Density-matrix conditions for a C₁₀H₈ cation with one triangle and one pentagon in the Hubbard model

The neutral parent is C₁₀H₈, with the SMILES [CH2]C(=C)C1=C2C=C([CH2])C=C21. Its 10 carbons, numbered in that order, have one π orbital each, and the 11 bonds are 1–2–3, 4–5–6–7–8, 9–10, 2–4, 4–10, 5–10 and 7–9. The Hamiltonian is H = −t Σ hᵢⱼ + U Σ nᵢ↑nᵢ↓, where hᵢⱼ = Σσ (c†ᵢσ cⱼσ + h.c.) hops along a bond. Here t = 1 and U = 4, so energies are in units of t.

We bound E₀, the lowest energy of this finite lattice model with nine π electrons and any spin, by minimizing ⟨H⟩ under conditions that every two-electron density matrix obeys. The dual solutions are verified in interval arithmetic.

Bounds are rounded outwards (lower ones down, upper ones up). Gaps, gains and their percentages come from the printed numbers.

The Hückel levels are −2.583, −1.732, −1.235, −0.618, 0 (twice), 0.763, 1.618, 1.732 and 2.055, so nine free electrons leave an open shell, with one in the two orbitals at 0. The best determinant found, with Sᶻ = 3/2, gives E₀ ≤ −6.101 and a Lanczos vector of spin 3/2 over 52,920 determinants gives E₀ ≤ −7.085, a correlation energy of 0.984.

Averaged over spin rotations and the four permutations of the atoms that preserve H, the one- and two-electron density matrices have 1085 distinct entries, which fix ⟨H⟩ and are tied by ⟨Σnᵢ⟩ = 9 and ⟨c†c(Σnᵢ − 9)⟩ = 0. Condition D asks for ⟨A†A⟩ ≥ 0 for every combination A of products cc, which gives blocks of 55 singlet and 45 triplet pairs. Alone, it lets all 36 electron pairs take the ground state of two electrons with the one-body terms divided by 8. That energy is at least −0.5668 for a singlet and −0.5394 for a triplet, so E₀ ≥ 36×(−0.5668) = −20.4048. This puts 7.69 electrons in one orbital.

Q does the same for c†c†, and G for c†c less a constant, with 100 charge and 100 spin operators. T1 and T2 ask for ⟨A†A + AA†⟩ ≥ 0 with A made of ccc or of c†cc, in which three-electron terms cancel; T2 has 1000 spin-½ and 450 spin-3/2 operators. Symmetry splits the blocks further.

conditions | largest block | seconds | E₀ ≥ | gap/correlation energy
DQ | 32 | 1.0 | −9.584 | 254%
DG | 54 | 3.2 | −7.878 | 81%
DQG | 54 | 3.5 | −7.765 | 69%
DQG + T1 | 147 | 15 | −7.468 | 39%
DQG + T2 terms within a bond | 54 | 3.6 | −7.765 | 69%
DQG + T2 terms on any two atoms | 148 | 5.8 | −7.598 | 52%
DQG + T1 + T2 | 448 | 140 | −7.305 | 22%
DQG at Sᶻ = ½, without the spin average | 107 | 43 | −7.727 | 65%

The optima found violate the missing conditions by these lowest eigenvalues, for A with a unit vector of coefficients over distinct products of spin orbitals.

optimum | Q (singlet, triplet) | G (charge, spin) | T1 (spin ½, 3/2) | T2 (spin ½, 3/2)
D | −3.2, −3.2 | −7.7, −27 | −3.4, −3.4 | −27, −27
DQ | imposed | −0.44, −0.47 | −0.17, −0.087 | −0.55, −0.52
DG | −0.072, −0.011 | imposed | −0.10, −0.048 | −0.12, −0.067
DQG | imposed | imposed | −0.057, −0.043 | −0.094, −0.062
DQG + T1 | imposed | imposed | imposed | −0.029, −0.028

A most violated T2 operator at the DQG optimum has 0.06%, 57.17% and 42.77% of its weight on one, two and three atoms. Of the 0.460 that T1 and T2 gain together, T1 alone brings 65% and T2 within bonds 0%. Taking one block out of DQG lowers its unrounded bound by 0.355 for G's spin block, 0.333 for D's singlets, 0.111 for Q's singlets, 0.085 for G's charge block and 0.014 for D's triplets, and by under 0.001 for Q's triplets. Some of the uncertified optimal moments compare with the symmetry-averaged trial state's as follows.

moment | DQ | DQG | all five | trial state
⟨n₁⟩ | 0.913 | 0.940 | 0.956 | 0.976
⟨n₂⟩ | 0.918 | 0.927 | 0.947 | 0.966
⟨n₄⟩ | 0.833 | 0.820 | 0.795 | 0.782
⟨n₅⟩ | 0.883 | 0.849 | 0.822 | 0.769
⟨n₆⟩ | 0.931 | 0.917 | 0.916 | 0.909
⟨n₁↑n₁↓⟩ | 0.016 | 0.034 | 0.044 | 0.050
⟨n₂↑n₂↓⟩ | 0.041 | 0.087 | 0.103 | 0.111
⟨n₄↑n₄↓⟩ | 0.013 | 0.051 | 0.065 | 0.074
⟨n₅↑n₅↓⟩ | 0.027 | 0.058 | 0.072 | 0.071
⟨n₆↑n₆↓⟩ | 0.028 | 0.048 | 0.058 | 0.056
⟨h₁₂⟩ | 1.125 | 0.982 | 0.978 | 0.997
⟨h₂₄⟩ | 0.690 | 0.774 | 0.764 | 0.673
⟨h₄₅⟩ | 1.003 | 0.942 | 0.981 | 1.054
⟨h₅₆⟩ | 1.062 | 0.856 | 0.837 | 0.670
⟨h₅,₁₀⟩ | 0.639 | 0.826 | 0.869 | 1.042
⟨S₁·S₂⟩ | −0.691 | −0.334 | −0.314 | −0.335
⟨S₂·S₄⟩ | −0.227 | −0.145 | −0.134 | −0.087
⟨S₄·S₅⟩ | −0.484 | −0.200 | −0.180 | −0.182
⟨S₅·S₆⟩ | −0.587 | −0.199 | −0.167 | −0.060
natural occupation 4 | 1.596 | 1.239 | 1.208 | 1.000
natural occupation 5 | 0.832 | 0.911 | 0.969 | 0.998
natural occupation 6 | 0.455 | 0.770 | 0.789 | 0.995

As U varies, the first three rungs give these lower bounds.

U | best determinant | trial spin | E₀ ≤ | DQ | DG | DQG | last gap/correlation energy
−4 | −22.016 | 1/2 | −23.163 | −144.986 | −24.519 | −24.423 | 110%
1 | −10.378 | 1/2 | −10.523 | −11.012 | −10.599 | −10.582 | 41%
2 | −8.517 | 1/2 | −9.062 | −10.312 | −9.337 | −9.279 | 40%
4 | −6.101 | 3/2 | −7.085 | −9.584 | −7.878 | −7.765 | 69%
8 | −3.879 | 3/2 | −5.261 | −8.957 | −6.691 | −6.478 | 88%
16 | −2.705 | 3/2 | −3.996 | −8.514 | −6.058 | −5.685 | 131%